Three proposed lower bounds for masses 1, 1 and 4 and charges −1, −1 and 5/4

In the 3D continuum (ħ = 1), three particles with masses 1, 1 and 4 and charges −1, −1 and 5/4 have
H = p₁²/2 + p₂²/2 + p₃²/8 + 1/r₁₂ − 5/(4r₁₃) − 5/(4r₂₃).
E is the bottom of the spectrum at zero total momentum, with no exchange symmetry imposed.
Test these claims.
(a) With reduced masses the bare state is exp(−r₁₃ − r₂₃), where ⟨r₁₂⟩ = 35/16. Bazley's projection gives E ≥ −5/4 + min(1/(35/16), 15/32).
(b) Give each attracted particle half of p₃²/8, for reduced masses 8/9 and 8/9, and drop the repulsion: E ≥ −(8/9)·(5/4)²/2 − (8/9)·(5/4)²/2.
(c) Particle 1 has at least −5/8, and screens particle 2's attraction from 5/4 to 1/4, so E ≥ −5/8 − 0.8·(1/4)²/2.

Final and intermediate bounds are rounded outwards (lower ones down, upper ones up) unless marked otherwise, with their coefficients rounded in the safe direction. Gaps come from the printed bounds.

1. A trial state. Any state's mean energy bounds E from above. Put r₁₂ = x + y, r₁₃ = x + z, r₂₃ = y + z, with volume r₁₂r₁₃r₂₃ dx dy dz. For the weight exp(−αx − βy − γz), let Π = αβγ. In units of 1/Π³, the overlap (the integral of 1) is 2(α + β + γ)(αβ + αγ + βγ) − 4Π, and the integral of 1/r₁₂ is 2α²β² + (α + β + γ)Π. By parts, ψ = e^(−F) has ⟨p²⟩ = ⟨∇²F⟩/2. Between two exponentials with exponents a, b and a′, b′ at a particle, its p² gives (a + b)(a′ + b′) − (ab′ + a′b)(1 − cos θ), with θ the angle there, and the integral of 1 − cos θ₁ is 4α²(β + γ). Take ψ = φ + χ, with φ = exp(−5r₁₃ − 2r₂₃) and χ = exp(−2r₁₃ − 5r₂₃).
φ² has (α, β, γ) = (10, 4, 14), Π = 560 and overlap 2·28·236 − 4·560 = 10976. 1/r₁₂ gives 2·40² + 15680 = 18880, 1/r₁₃ gives 2·140² + 15680 = 54880 and 1/r₂₃ gives 2·56² + 15680 = 21952.
Then p₁² gives 5·54880 = 274400, p₂² gives 2·21952 = 43904 and p₃² gives 5·54880 + 2·21952 = 318304. The kinetic energy is (1/2)·274400 + (1/2)·43904 + (1/8)·318304 = 198940 and the net attraction is −18880 + (5/4)·54880 + (5/4)·21952 = 77160.
φχ has (α, β, γ) = (7, 7, 14), Π = 686 and overlap 2·28·245 − 4·686 = 10976. 1/r₁₂ gives 2·49² + 19208 = 24010, 1/r₁₃ gives 2·98² + 19208 = 38416 and 1/r₂₃ gives 2·98² + 19208 = 38416. The three 1 − cos θ give 4116, 4116 and 10976.
Then p₁² gives 10·10976 = 109760, p₂² gives 10·10976 = 109760 and p₃² gives 49·10976 − 29·10976 = 219520. The kinetic energy is (1/2)·109760 + (1/2)·109760 + (1/8)·219520 = 137200 and the net attraction is −24010 + (5/4)·38416 + (5/4)·38416 = 72030.
χ² mirrors φ², so φχ counts with the relative weight (40/49)³ ≈ 0.5439910. The sums are about 16946.8 for the norm, 273576 for the kinetic energy and 116344 for the attraction.
Multiplying the exponents by λ gives ⟨H⟩ ≤ 16.15λ² − 6.865λ. At λ ≈ 0.2125, E ≤ −6.865²/(4·16.15) ≤ −0.729.

2. A bound that holds. Dropping p₃²/8 leaves the masses 1 and 1 around a fixed centre. Without 1/r₁₂ the ground state is exp(−5r₁₃/4 − 5r₂₃/4), at −25/32 − 25/32 = −25/16, and the next level is 75/128 higher. The bare ground state has ⟨r₁₂⟩ = 35/(16·(5/4)) = 7/4, so by Cauchy–Schwarz 1/r₁₂ is at least 1/(7/4) times its projector. That lifts this one state and leaves the next level where it is.
E ≥ −25/16 + min(1/(7/4), 75/128) = −111/112 ≥ −0.992.

3. The claims.
(a) comes to about −0.793, which the bounds here don't decide. The argument fails. That state isn't an eigenfunction without repulsion. The term (1/4)p₁·p₂ takes both signs, and a correlated state can make it negative.
(b) comes to −1.389 (rounded down), and is sound. The two atoms don't commute, but a sum of operators is at least the sum of their minima.
(c) comes to −0.65, and is false: the trial state lies at least 0.079 below it. By Newton's theorem 1/r₂₃ is the most that a spherical cloud can repel, so this is an upper bound.

Result: −0.992 ≤ E ≤ −0.729. Relative to the trial state's total binding, 0.729, the gaps are 36.1% (Bazley) and 90.5% (claim (b)).